Cutting a C₂₄H₁₈ hydrocarbon with four hexagons into fragments: lower bounds in the Hubbard model

The molecule is C₂₄H₁₈, with the SMILES C=Cc1ccc2ccc3ccc(C=Cc4ccccc4)cc3c2c1. Its 24 carbons, numbered in that order, have one π orbital each, and the 27 bonds are 1–2–…–20, 21–22–23–24, 3–24, 6–23, 9–22, 12–21 and 15–20. The Hamiltonian is H = −Σ tᵢⱼhᵢⱼ + U Σ nᵢ↑nᵢ↓, where hᵢⱼ = Σσ (c†ᵢσ cⱼσ + h.c.) hops along a bond. The hopping tᵢⱼ is 1.1 on 1–2 and 13–14, 0.9 on 2–3, 12–13 and 14–15, and 1 on the other bonds, with U = 4.

We bound E₀, the lowest energy of this finite lattice model with 24 π electrons, using interacting pieces of at most six atoms.

Bounds are rounded outwards (lower ones down, upper ones up), unless marked “about”. Gaps and percentages come from the printed numbers.

From above, the best determinant found, which breaks spin symmetry with |n↑ − n↓| up to 0.84, gives −12.436 and a matrix-product state of bond dimension 300 gives E₀ ≤ −15.429, with a hopping energy of −26.4. For a lower bound, put xᵢ = nᵢ − 1 and qᵢ = xᵢ²/2. Since Σxᵢ = 0, the on-site terms equal 4Σqᵢ. If H is cut into pieces, E₀ is at least the sum of their lowest eigenvalues, each taken over all electron numbers N and spins S (Anderson's bound).

Start with the bonds. Each term is shared equally among those of the 27 pieces that contain it. Like pieces share a row.

piece | how many | N, S | energy ≥
−1.1h₁₂ + 4q₁ + 2q₂ | 1 | 2, 0 | −1.1628
−0.9h₂₃ + 2q₂ + (4/3)q₃ | 3 | 2, 0 | −1.1503
−h₃₄ + (4/3)q₃ + 2q₄ | 12 | 2, 0 | −1.3334
−h₄₅ + 2(q₄ + q₅) | 7 | 2, 0 | −1.2361
−h₆,₂₃ + (4/3)(q₆ + q₂₃) | 3 | 2, 0 | −1.4416
−1.1h₁₃,₁₄ + 2(q₁₃ + q₁₄) | 1 | 2, 0 | −1.4167

So E₀ ≥ −1.1628 − 3×1.1503 − 12×1.3334 − 7×1.2361 − 3×1.4416 − 1.4167 = −35.0087. The pieces' ground states disagree: ⟨q₂⟩ is 0.109 in {1, 2} but 0.145 in {2, 3} (the symmetry-averaged trial state has 0.100). Moving a little of a term to the piece where it contributes the higher energy raises the sum.

The next table tunes the shares, then adds a free-electron piece that spans the whole graph (its minimum is −Σ|one-electron levels|), and then lets overlapping pieces trade terms Sᵢ·Sⱼ, xᵢxⱼ and longer hops that cancel in the sum. A piece that lies inside a larger one is dropped. A linking piece is a bond that those rings miss, with its neighbours if that makes at most six.

pieces | how many | atoms in each | equal | tuned | free piece | trades | gap/hopping energy | seconds
bonds | 27 | 2 | −35.01 | −34.92 | −26.74 | −26.74 | 43% | 5.6
stars (an atom and its neighbours) | 23 | 3–4 | −21.22 | −18.50 | −18.50 | −18.39 | 11% | 9.2
connected triples | 37 | 3 | −23.37 | −20.89 | −20.56 | −20.53 | 19% | 17
hexagons with linking pieces | 8 | 4–6 | −19.41 | −18.28 | −18.13 | −17.89 | 9.3% | 19
connected sets of four | 57 | 4 | −22.77 | −18.10 | −18.10 | −17.42 | 7.5% | 93
bonds with all their neighbours | 26 | 4–6 | −20.83 | −17.65 | −17.65 | −16.98 | 5.9% | 66

For the bonds with all their neighbours, the three steps remove 59%, 0% and 12% of the equal shares' gap. The connected sets of four end above the hexagons with linking pieces, although the latter have up to six atoms. Without the free piece, the tuned bonds do worse than simply dropping U, which gives about −32.88.

Here is a whole certificate on the hexagons with linking pieces, with the shares from the column “free piece” rounded. One piece is left with no terms. A piece's slack is its mean in the trial state less its bound.

piece | copies | N, S | energy ≥ | slack
−1.1h₁₂ − 0.9h₂₃ − 0.4h₃₄ − 0.3h₃,₂₄ + 4(q₁ + q₂) + 2.6q₃ + 0.4q₄ − 0.1q₂₄ | 1 | 4, 0 or 6, 0 | −1.793 | 0.128
−0.6h₃₄ − 0.7h₃,₂₄ − h₄₅ − 0.9h₅₆ − 0.3h₆,₂₃ − 0.8h₂₃,₂₄ + 1.4q₃ + 3.6q₄ + 4q₅ + 1.9q₆ + 2q₂₃ + 4.1q₂₄ | 1 | 6, 0 | −2.757 | 0.419
−0.9(h₆₇ + h₈₉) − 0.5(h₆,₂₃ + h₂₂,₂₃) − h₇₈ − 0.4h₉,₂₂ + 2.1q₆ + 4(q₇ + q₈) + 2(q₉ + q₂₃) + 1.9q₂₂ | 1 | 6, 0 | −2.724 | 0.755
−0.9h₉,₁₀ − 0.4h₉,₂₂ − h₁₀,₁₁ − 0.5h₁₁,₁₂ − 0.6h₁₂,₂₁ − 0.7h₂₁,₂₂ + 2q₉ + 4q₁₀ + 3.5q₁₁ + 0.5q₁₂ + 3.9q₂₁ + 2.1q₂₂ | 1 | 6, 0 | −2.628 | 0.377
−0.5h₁₁,₁₂ − 0.9h₁₂,₁₃ − 0.4h₁₂,₂₁ − 0.6h₁₃,₁₄ + 0.5q₁₁ + 3.5q₁₂ + 3.6q₁₃ + 0.7q₁₄ + 0.1q₂₁ | 1 | 5, 1/2 | −1.519 | 0.236
−0.5h₁₃,₁₄ − 0.9h₁₄,₁₅ − 0.6(h₁₅,₁₆ + h₁₅,₂₀) + 0.4(q₁₃ + q₁₆ + q₂₀) + 3.3q₁₄ + 4q₁₅ | 1 | 5, 1/2 | −1.672 | 0.235
−0.4(h₁₅,₁₆ + h₁₅,₂₀) − (h₁₆,₁₇ + h₁₇,₁₈ + h₁₈,₁₉ + h₁₉,₂₀) + 3.6(q₁₆ + q₂₀) + 4(q₁₇ + q₁₈ + q₁₉) | 1 | 6, 0 | −2.979 | 0.075
−0.1(h₅₆ + h₆₇ + h₈₉ + h₉,₁₀) − 0.2(h₆,₂₃ + h₉,₂₂ + h₂₃,₂₄) − 0.3h₂₁,₂₂ − 0.5h₂₂,₂₃ | 1 | free | −2.120 | 0.538

So E₀ ≥ −1.793 − 2.757 − 2.724 − 2.628 − 1.519 − 1.672 − 2.979 − 2.120 = −18.192. The slacks add up to 2.763, which is this certificate's gap, and 27% of that lies in the piece on {6, 7, 8, 9, 22, 23}. The best entry in the table of all the cuts gives −16.98 ≤ E₀ ≤ −15.429.